Delsarte–Yudin and Cohn–Woo three-point bounds for 25 axes on ℝP³ with the frame potential (1 − r²)⁶

N = 25 undirected axes in ℝ⁴ act as classical particles. Two at an angle θ have the distance r = sin θ. (As unit quaternions they are orientations of a rigid body, and θ is half the rotation angle.) The energy E sums (1 − r²)⁶ over all 300 pairs, and E₀ is its minimum.

Bounds are rounded outwards (lower ones down, upper ones up). The percentages that pairs and triples leave or close come from the printed bounds, and shares of the slack are rounded so that they add up.

With t = cos²θ, a pair has f(t) = t⁶. The zonal polynomials of ℝP³ are P₁ = (4t − 1)/3, P₂ = (16t² − 12t + 1)/5, P₃ = (64t³ − 80t² + 24t − 1)/7, P₄ = (256t⁴ − 448t³ + 240t² − 40t + 1)/9, … By the addition theorem, each structure factor S_k = 1 + (2/25) Σ_pairs P_k(t) is a sum of squares. For h = Σ c_k P_k,
E = 312.5 c₀ − 12.5 h(1) + Σ_pairs (f − h) + 12.5 Σ_(k≥1) c_k S_k,
so E₀ ≥ 312.5 c₀ − 12.5 h(1) if h ≤ f and c₁, c₂, … ≥ 0.

Where should h touch f? The uniform moments are ⟨t^j⟩ = 1/4, 1/8, 5/64, 7/128, … If S₁ to S_m vanished, a particle's 24 partners would have Σ t^j = 25⟨t^j⟩ − 1 = 21/4, 17/8, 61/64, 47/128, … up to j = m. Rule m, the Gauss or Radau quadrature for these sums, puts w partners at each root t of a polynomial. As f's derivatives are nonnegative, its Hermite interpolant there is an h ≤ f. Each has c_k ≥ 0, and proves E₀ ≥ 12.5 Σ w f. The last column is the rule's own 1 + Σ w P_(m+1)(t), which no real configuration can make negative. All entries are calculated from the unrounded t and w.
m | polynomial | t (w) | f(t) | lower bound | S_(m+1)
1 | 32t − 7 | 7/32 (24) | 0.0001096 | 0.03 | −3.1
2 | t(42t − 17) | 0 (11.03), 0.405 (12.97) | 0, 0.004397 | 0.712 | −0.85
3 | 48t² − 24t + 1 | 0.046 (13.84), 0.454 (10.16) | 9.322×10⁻⁹, 0.008771 | 1.114 | 1.9
At m = 4, the rule has a root outside (0, 1). Rule 3 has S₅ = 2.3, S₆ = −1.1, S₇ = 1.9, S₈ = 1.1, S₉ = 1.4. Imposing S_k ≥ 0 up to k = 16 gives 1.161.

For an explicit h of degree 3, round the nodes to 0.05, 0.05, 0.45, 0.45 (doubled where h is tangent). Calculated unrounded and shown to 5 decimals (or to one digit where that would give 0), f's divided differences are
order 0: 2×10⁻⁸, 2×10⁻⁸, 0.0083, 0.0083
order 1: 2×10⁻⁶, 0.02076, 0.11072
order 2: 0.05189, 0.22489
order 3: 0.4325
h = 2×10⁻⁸ + (2×10⁻⁶)(t − 0.05) + 0.05189(t − 0.05)² + 0.4325(t − 0.05)²(t − 0.45)
= −0.00036 + 0.01536t − 0.18598t² + 0.4325t³
= 0.01402 + 0.08936 P₁ + 0.11083 P₂ + 0.0473 P₃.
Here f − h = (t − 0.05)²(t − 0.45)² f⁽⁴⁾(ξ)/24 ≥ 0, h(1) = 0.2615 and E₀ ≥ 1.11.

Could real particles follow rule 3? Call its shells A, B. The polynomials ℓ_a = Σ ℓ_ak P_k that are 1 on shell a and 0 on the others are 0.5 − 1.8371 P₁, 0.5 + 1.8371 P₁. Sums of their products would be uniform averages, so a pair in shell c, at t, would carry 25 Σ ℓ_ak ℓ_bk P_k(t)/n_k − ℓ_a(1)δ_bc − ℓ_b(1)δ_ac triangles with the other sides a and b, where n_k = 1, 9 counts harmonics. The table uses the unrounded t and ℓ.
ab on c | Gram determinant (best signs) | count
AA on A | 0.882 | 6.373
AB on A | 0.516 | 6.464
BB on A | 0.24 | 3.698
AA on B | 0.516 | 8.802
AB on B | 0.24 | 5.036
BB on B | 0.25 | 4.127
The counts aren't all integers.

For three distinct particles x, y, z let u = x·y, v = x·z, p = y·z − uv and q = (1 − u²)(1 − v²). The zonal polynomials of the azimuths about x become Q₀ = 1, Q₁ = p, Q₂ = (3p² − q)/2, Q₃ = (5p³ − 3pq)/2, Q₄ = (35p⁴ − 30p²q + 3q²)/8, Q₅ = (63p⁵ − 70p³q + 15pq²)/8, … Averaged over triples, for i, j of the parity of k, M_k[i, j] = 23⟨u^i v^j Q_k⟩ + ⟨u^(i+j) (1 − u²)^k⟩ is positive semidefinite, by the same addition theorem, and the Gram determinant requires q ≥ p². A semidefinite program adds this up to total degree D, and interval arithmetic verifies its bound.
D | moments | nearest shells t (w) with w > 0.06, uncertified | lower bound | seconds
12 | 33 | 0 (5.6), 0.09 (8.8), 0.46 (9.6) | no gain | 0.5
16 | 63 | 0.01 (7.3), 0.11 (7.1), 0.46 (9.6) | 1.186 | 0.8
20 | 107 | 0.004 (6.7), 0.11 (7.9), 0.46 (9.3) | 1.2054 | 3.9
24 | 168 | 0.003 (5.3), 0.03 (2.8), 0.12 (6.2), 0.27 (0.7), 0.47 (9) | 1.2082 | 40
At D = 16 and 20 the partners aren't all resolved into sharp shells. Each t is a group's mean, and the rms spread about the means is 0.02 and 0.03.

The best of 1000 numerical descents has, numerically, 2 kinds of site (20 + 5), with t from 0.009 to 0.531. Its verified energy gives 1.2082 ≤ E₀ ≤ 1.2902. Pairs alone leave 10% of the upper bound. Triples close 0% of that at D = 12, 19.3% at D = 16, 34.4% at D = 20 and 36.5% at D = 24, leaving 6.4%.

At D = 20 the gain over pairs (uncertified) falls to 59% without M₁, 70% without M₂, 60% without M₃, 87% without M₄ and 90% without M₅. It stays above 95% without any one of q ≥ p² and M₀. These tests don't cover the other constraints. At D = 24, S₁ to S₇ are 0.00010, 0.00026, 0.015, 2.0, 1.5, 0.31, 0.41 in the relaxed optimum and 0, 0.0061, 0.027, 2.1, 1.4, 0.24, 0.99 in the trial. On the trial, the certificate's slack comes from penalized triangles (30%), M₆ (21%), M₅ (14%), M₃ (12%), M₄ (8%), M₂ (7%) and smaller terms (8%).